Frustrating spins 1/2 on a 10-site fragment of the triangular lattice

All 10 sites have spin s = 1/2. H = Σ J Sᵢ·Sⱼ over 15 bonds:
J = 1 on 1–3, 2–3, 3–4, 4–5, 5–6, 5–9, 7–8, 8–9, 8–10
J = x on 1–2, 3–5, 4–6, 5–8, 6–9, 7–10
As x rises from 0, bound the first point x* at which the ground state's total spin changes.

Bounds are rounded outwards (lower ones down, upper ones up), and the intercepts and slopes of the states' lines are rounded up. Percentages come from the printed bounds.

Write H = A + xB. For x ≤ 0, Lieb–Mattis applies to the sublattices {1,2,4,6,7,9,10} and {3,5,8}, of spins 7×1/2 = 7/2 and 3×1/2 = 3/2, so S = 2. Let E be the lowest energy with S = 2, and F that of the other 5 sectors. Certified diagonalization (<0.1 s) gives, at x = 0:
S | multiplets | energy ≥ | slope ⟨B⟩ ≤
0 | 42 | −3.415 | 0.855
1 | 90 | −3.548 | 1.089
2 | 75 | −3.654 | 1.222
3 | 35 | −2.040 | 1.255
4 | 9 | −0.031 | 1.410
5 | 1 | 2.249 | 1.501

Split B into solvable pieces, with S(…) summing spins:
  S₅·S(3,8) ≥ −(1/2)×(1 + 1) = −1
  S₆·S(4,9) ≥ −(1/2)×(1 + 1) = −1
  S₁·S₂ ≥ −(1/2)×(1/2 + 1) = −0.75; likewise S₇·S₁₀
So B ≥ −1 − 1 − 2×0.75 = −3.5. By Weyl, F ≥ −3.548 − 3.5x while E's state at x = 0 gives E ≤ −3.653 + 1.222x, so x* ≥ 0.105/4.722 ≥ 0.0222.

E and F are concave, so they lie above their chords and below their states' lines ⟨A⟩ + x⟨B⟩. The spin holds while one of E's lines is under F's chords, and has changed once one of F's lines is under E's chords. A coarse scan first finds the spin changed at x = 0.5, so start there.
x = 0.5: E ≥ −3.093 with line −3.558 + 0.933x, and F ≥ −3.156 (S = 1) with line −3.06 − 0.19x.
  −3.653 + 1.222x minus F's chord is −0.105 at 0 and 0.114 at 0.5, so x* ≥ 0.5×0.105/0.219 ≥ 0.23.
  −3.06 − 0.19x minus E's chord is 0.594 at 0 and −0.062 at 0.5, so x* ≤ 0.5×0.594/0.656 ≤ 0.46.
x = 0.3: E ≥ −3.302 with line −3.636 + 1.118x, and F ≥ −3.241 (S = 1) with line −3.521 + 0.939x.
  [0, 0.3] is safe: at worst, at 0.3, −3.300 < −3.241.
  −3.636 + 1.118x minus F's chord is −0.0596 at 0.3 and 0.079 at 0.5, so x* ≥ 0.3 + 0.2×0.0596/0.1386 ≥ 0.386.
  −3.06 − 0.19x minus E's chord is 0.185 at 0.3 and −0.062 at 0.5, so x* ≤ 0.3 + 0.2×0.185/0.247 ≤ 0.450.
x = 0.4: E ≥ −3.193 with line −3.612 + 1.051x, and F ≥ −3.151 (S = 1) with line −3.491 + 0.854x.
  [0.3, 0.4] is safe: at worst, at 0.4, −3.191 < −3.151.
  −3.612 + 1.051x minus F's chord is −0.0406 at 0.4 and 0.0695 at 0.5, so x* ≥ 0.4 + 0.1×0.0406/0.1101 ≥ 0.436.
  −3.06 − 0.19x minus E's chord is 0.057 at 0.4 and −0.062 at 0.5, so x* ≤ 0.4 + 0.1×0.057/0.119 ≤ 0.448.
x = 0.455: E ≥ −3.1361 with line −3.5889 + 0.9955x, and F ≥ −3.1483 (S = 1) with line −3.0909 − 0.126x.
  −3.5889 + 0.9955x minus F's chord is −0.0397 at 0.4 and 0.0123525 at 0.455, so x* ≥ 0.4 + 0.055×0.0397/0.0520525 ≥ 0.4419.
  −3.0909 − 0.126x minus E's chord is 0.0517 at 0.4 and −0.01213 at 0.455, so x* ≤ 0.4 + 0.055×0.0517/0.06383 ≤ 0.4446.
x = 0.443: E ≥ −3.1481 with line −3.5951 + 1.0092x, and F ≥ −3.1469 (S = 1) with line −3.0996 − 0.1066x.
  [0.4, 0.443] is safe: at worst, at 0.443, −3.148 < −3.147.
  −3.5951 + 1.0092x minus F's chord is −0.0011244 at 0.443 and 0.012386 at 0.455, so x* ≥ 0.443 + 0.012×0.0011244/0.0135104 ≥ 0.4439.
  −3.0996 − 0.1066x minus E's chord is 0.0012762 at 0.443 and −0.012003 at 0.455, so x* ≤ 0.443 + 0.012×0.0012762/0.0132792 ≤ 0.4442.

So 0.4439 ≤ x* ≤ 0.4442. The width is 0.068% of the lower end, and Weyl's bound reached 5.0% of that end. To first order in x, S = 0 would cross at (−3.415 + 3.654)/(1.222 − 0.855) ≈ 0.651. Classical spins start to cant near 0.276. Further diagonalization finds a ground state with S = 1 at x = 0.446 and 0.5; S = 0 at x = 1, 1.5, 2, 3, 5 and 10.